Certifying the spin gap of a wheel with 7 spokes in the Hubbard model

The eight sites have one orbital each, and the 14 bonds are 1–2–…–8, 1–7, 1–8, 2–8, 3–8, 4–8, 5–8 and 6–8. The Hamiltonian is H = −t Σ hᵢⱼ + U Σ nᵢ↑nᵢ↓, where hᵢⱼ = Σσ (c†ᵢσ cⱼσ + h.c.) hops along a bond. Here t = −1 and U = 8, so energies are in units of |t|.

For four electrons in this finite lattice model, E(S) is the lowest energy with total spin S. Which spin lies lowest, and by how much?

Bounds are rounded outwards (lower ones down, upper ones up). Gaps and percentages come from the rounded numbers.

The one-electron levels are −1.828, −1.802 (twice), −0.445 (twice), 1.247 (twice) and 3.828, so four free electrons leave an open shell, with two in the two orbitals at −1.802.

S | multiplets | free electrons | E(S) ≤ (numerical eigenvector)
0 | 336 | −7.26 | −6.104
1 | 378 | −7.26 | −6.371
2 | 70 | −5.88 | −5.877

The trial states suggest Δ = E(0) − E(1) ≈ 0.267, but a positive lower bound on Δ needs a lower bound on E(0) above −6.371. We minimize ⟨H⟩ over moments for which ⟨A†B⟩ is a positive semidefinite matrix, and verify the dual solution in interval arithmetic. The sector enters as ⟨A†Z⟩ = 0 for Z = Σnᵢ − 4 and the total Sᶻ − S and S⁺, which annihilate a multiplet's top state. Operators that lead to an impossible sector are set to annihilate the state. Moments are averaged over the 14 permutations of the sites that preserve H. Rung 0 draws A and B from 1, cᵢσ, nᵢ, nᵢ↑nᵢ↓, cᵢ↑cᵢ↓ and the spins Sᵢ, and each later rung adds a family, all together with adjoints, spin-rotated images and i ↔ j.

rung | added | moments | seconds | E(0) ≥ | E(1) ≥ | Δ ≥ | Δ ≤
0 | – | 29 and 49 | 0.06 | −7.247 | −7.247 | −0.876 | 1.143
1 | nᵢ↓cᵢ↑ on the 8 sites | 38 and 67 | 0.06 | −7.242 | −6.839 | −0.871 | 0.735
2 | Sᶻᵢcⱼ↑ + S⁻ᵢcⱼ↓ on the 14 bonds | 90 and 178 | 0.3 | −6.719 | −6.697 | −0.348 | 0.593
3 | Sᶻᵢcₖ↑ + S⁻ᵢcₖ↓ on the 14 pairs i, k two bonds apart | 173 and 370 | 1.0 | −6.586 | −6.600 | −0.215 | 0.496
4 | c†c and cc on all 28 pairs (the D, Q and G conditions) | 242 and 541 | 2.9 | −6.327 | −6.386 | 0.044 | 0.282
5 | three-site density matrices, ρ ⪰ 0 on the 28 connected triples | 358 and 801 | 4.0 | −6.314 | −6.384 | 0.057 | 0.280
6 | nᵢcⱼ↑ on the 14 bonds | 427 and 954 | 12 | −6.302 | −6.384 | 0.069 | 0.280
7 | Sᶻᵢ(nⱼ↓ − ½)cⱼ↑ + S⁻ᵢ(nⱼ↑ − ½)cⱼ↓ on the 14 bonds | 542 and 1182 | 26 | −6.272 | −6.383 | 0.099 | 0.279

Rung 4 is the first to prove Δ > 0, and the last bracket is 67% as wide as the expected gap. For the other spins, a certified diagonalization gives E(2) ≥ −5.878. So the ground state is a triplet, and these bounds put every other spin at least 0.099 higher. Here the sectors are small enough for verified Cholesky factorizations of H − E. With the numerical eigenvectors they give −6.1049 ≤ E(0) ≤ −6.1048 and −6.3717 ≤ E(1) ≤ −6.3716, so 0.2667 ≤ Δ ≤ 0.2669. The differences of each rung's two lower bounds, −0.403, −0.022, 0.014, 0.059, 0.070, 0.082 and 0.111 from rung 1 on, are only estimates, and rungs 1 and 2 have the sign opposite to the trial states'.

Fixing Sᶻ = 0 alone could never prove this order, since the triplet has such a component too. At rung 7 the bound with no condition on the spin is −6.504, against −6.272 for S = 0.

Some uncertified moments at rung 7, beside the symmetry-averaged trial states', are:

moment | S = 0, optimum | S = 0, trial | S = 1, optimum | S = 1, trial
⟨Sᶻ₁⟩ | 0.000 | 0.000 | 0.094 | 0.094
⟨Sᶻ₈⟩ | 0.000 | 0.000 | 0.343 | 0.344
⟨h₁₂⟩ | −0.622 | −0.617 | −0.606 | −0.605
⟨h₁₈⟩ | −0.304 | −0.298 | −0.336 | −0.336
electrons per orbital at −1.828 | 0.926 | 0.931 | 0.975 | 0.978
electrons per orbital at −1.802 | 1.318 | 1.302 | 1.317 | 1.316
electrons per orbital at −0.445 | 0.183 | 0.187 | 0.166 | 0.165
electrons per orbital at 1.247 | 0.030 | 0.038 | 0.026 | 0.027

For other values of U the first rungs give these lower bounds on Δ.

U | E(1) ≤ | E(0) ≤ | difference | rung 1 | rung 2 | rung 3 | rung 4 | rung 5 | rung 6 | rung 7
−8 | −13.616 | −18.555 | −4.939 | −5.603 | −5.498 | −5.436 | −5.098 | −5.021 | −4.982 | −4.978
−2 | −8.554 | −9.327 | −0.773 | −1.227 | −1.058 | −1.011 | −0.798 | −0.791 | −0.786 | −0.786
1 | −6.958 | −6.880 | 0.078 | −0.284 | −0.118 | −0.055 | 0.059 | 0.060 | 0.062 | 0.063
2 | −6.772 | −6.639 | 0.133 | −0.470 | −0.195 | −0.102 | 0.077 | 0.080 | 0.084 | 0.090
4 | −6.555 | −6.353 | 0.202 | −0.687 | −0.280 | −0.163 | 0.068 | 0.076 | 0.083 | 0.102
16 | −6.250 | −5.937 | 0.313 | −0.992 | −0.401 | −0.247 | 0.023 | 0.042 | 0.059 | 0.096